Bazley's bounds for two electrons on a 3-sphere

Two electrons on the surface of a 3-sphere in ℝ⁴ have H = −½(∇₁² + ∇₂²) + V, with V = 10/r along the chord r, for unit radius. For a radius of 10 bohr the energy is E/100 hartree. E is the lowest level of symmetry ³D°, whose states are functions of r times (x₁y₂ − x₂y₁)(z₁ + z₂) + (x₁z₂ − x₂z₁)(y₁ + y₂).

Bounds are rounded outwards (lower ones down, upper ones up). Gaps and other percentages come from the printed numbers.

Write the state as f(r) times the free state with orbital momenta 1 and 2. On f, H = 11/2 + K + V, and means ⟨…⟩ have the weight r⁴(4 − r²)^(5/2) on [0, 2]. Here Krᵏ = ¼k(k + 10) rᵏ − k(k + 3) rᵏ⁻², so Kr² = −10 + 6r² and Kr⁴ = −28r² + 14r⁴. ⟨Krᵏ⟩ = 0 and ⟨r⟩ = μ = (8192/2079)/π ≈ 1.254254 give ⟨r⁻¹⟩ = (11/16)μ, ⟨r²⟩ = 5/3, ⟨r³⟩ = (24/13)μ, ⟨r⁴⟩ = 10/3, ⟨r⁵⟩ = (256/65)μ, ⟨r⁶⟩ = 15/2, ⟨r⁷⟩ = (2048/221)μ, ⟨r⁸⟩ = 55/3 and ⟨r⁹⟩ = (98304/4199)μ.

K has eigenfunctions f₀ = 1, f₁ = 1 − (3/5)r² and f₂ = 1 − (7/5)r² + (2/5)r⁴, at 0, 6 and 14, and ⟨f₁²⟩ = ⟨1 − (6/5)r² + (9/25)r⁴⟩ = 1 − 2 + 6/5 = 1/5 and ⟨f₂²⟩ = ⟨1 − (14/5)r² + (69/25)r⁴ − (28/25)r⁶ + (4/25)r⁸⟩ = 1 − 14/3 + 46/5 − 42/5 + 44/15 = 1/15. If P projects on the first n, Schwarz's inequality gives Bazley's V ≥ P(PV⁻¹P)⁻¹P. K plus this smaller operator is an n × n matrix with all other levels untouched, so its levels are lower bounds. V⁻¹ = r/10 needs
⟨f₀|r|f₀⟩ = ⟨r⟩ = μ
⟨f₀|r|f₁⟩ = ⟨r − (3/5)r³⟩ = μ − (72/65)μ = −(7/65)μ
⟨f₁|r|f₁⟩ = ⟨r − (6/5)r³ + (9/25)r⁵⟩ = μ − (144/65)μ + (2304/1625)μ = (329/1625)μ
⟨f₀|r|f₂⟩ = ⟨r − (7/5)r³ + (2/5)r⁵⟩ = μ − (168/65)μ + (512/325)μ = −(3/325)μ
⟨f₁|r|f₂⟩ = ⟨r − 2r³ + (31/25)r⁵ − (6/25)r⁷⟩ = μ − (48/13)μ + (7936/1625)μ − (12288/5525)μ = −(903/27625)μ
⟨f₂|r|f₂⟩ = ⟨r − (14/5)r³ + (69/25)r⁵ − (28/25)r⁷ + (4/25)r⁹⟩ = μ − (336/65)μ + (17664/1625)μ − (57344/5525)μ + (393216/104975)μ = (2091/30875)μ.
Normalized, V⁻¹ ≈ [[0.1254, −0.03020, −0.004484], [−0.03020, 0.1270, −0.03551], [−0.004484, −0.03551, 0.1274]], which is inverted before rounding.
n = 1 gives the level 10/(μ) ≈ 7.973, but f₁ stays at 6, so only E − 11/2 ≥ 6.
For n = 2, inverting and adding K gives [[8.457, 2.012], [2.012, 14.355]], with lowest eigenvalue 11.406 − √(2.949² + 2.012²) ≈ 7.836 < 14, so E − 11/2 ≥ 7.836.
For n = 3, inverting and adding K gives [[8.5604, 2.2998, 0.9421], [2.2998, 15.1594, 2.6333], [0.9421, 2.6333, 22.6153]], with lowest eigenvalue 7.837 < 24, so E − 11/2 ≥ 7.837.

From above, ⟨1/r − (3/5)r⟩ = (11/16)μ − (3/5)μ = (7/80)μ and ⟨1/r − (6/5)r + (9/25)r³⟩ = (11/16)μ − (6/5)μ + (216/325)μ = (791/5200)μ give the Ritz matrix [[8.623, 2.454], [2.454, 15.540]], with lowest eigenvalue 12.0815 − √(3.4585² + 2.454²) ≈ 7.841. Here are the bounds on E − 11/2, with gaps relative to V's shift of this level, about 7.84.
n | lower | upper | gap
1 | 6.000 | 8.623 | 33%
2 | 7.8363 | 7.8408 | 0.057%
4 | 7.83759 | 7.83845 | 0.011%
8 | 7.838064 | 7.838155 | 0.0012%
16 | 7.8381291 | 7.8381365 | 9.4×10⁻⁵%
32 | 7.83813508 | 7.83813562 | 6.9×10⁻⁶%
The last step divides the gap by (9.4×10⁻⁵)/(6.9×10⁻⁶) ≈ 14 ≈ 2^3.8, and 92% of the rest is the lower bound's, measured from the middle of the final enclosure. Even functions miss the cusp f′(0)/f(0) = 5/2. Inner projections and Rayleigh–Ritz on 6 powers of r, odd ones included (20 ms), give 7.83813557893 ≤ E − 11/2 ≤ 7.83813557895. Altogether 13.33813557893 ≤ E ≤ 13.33813557895.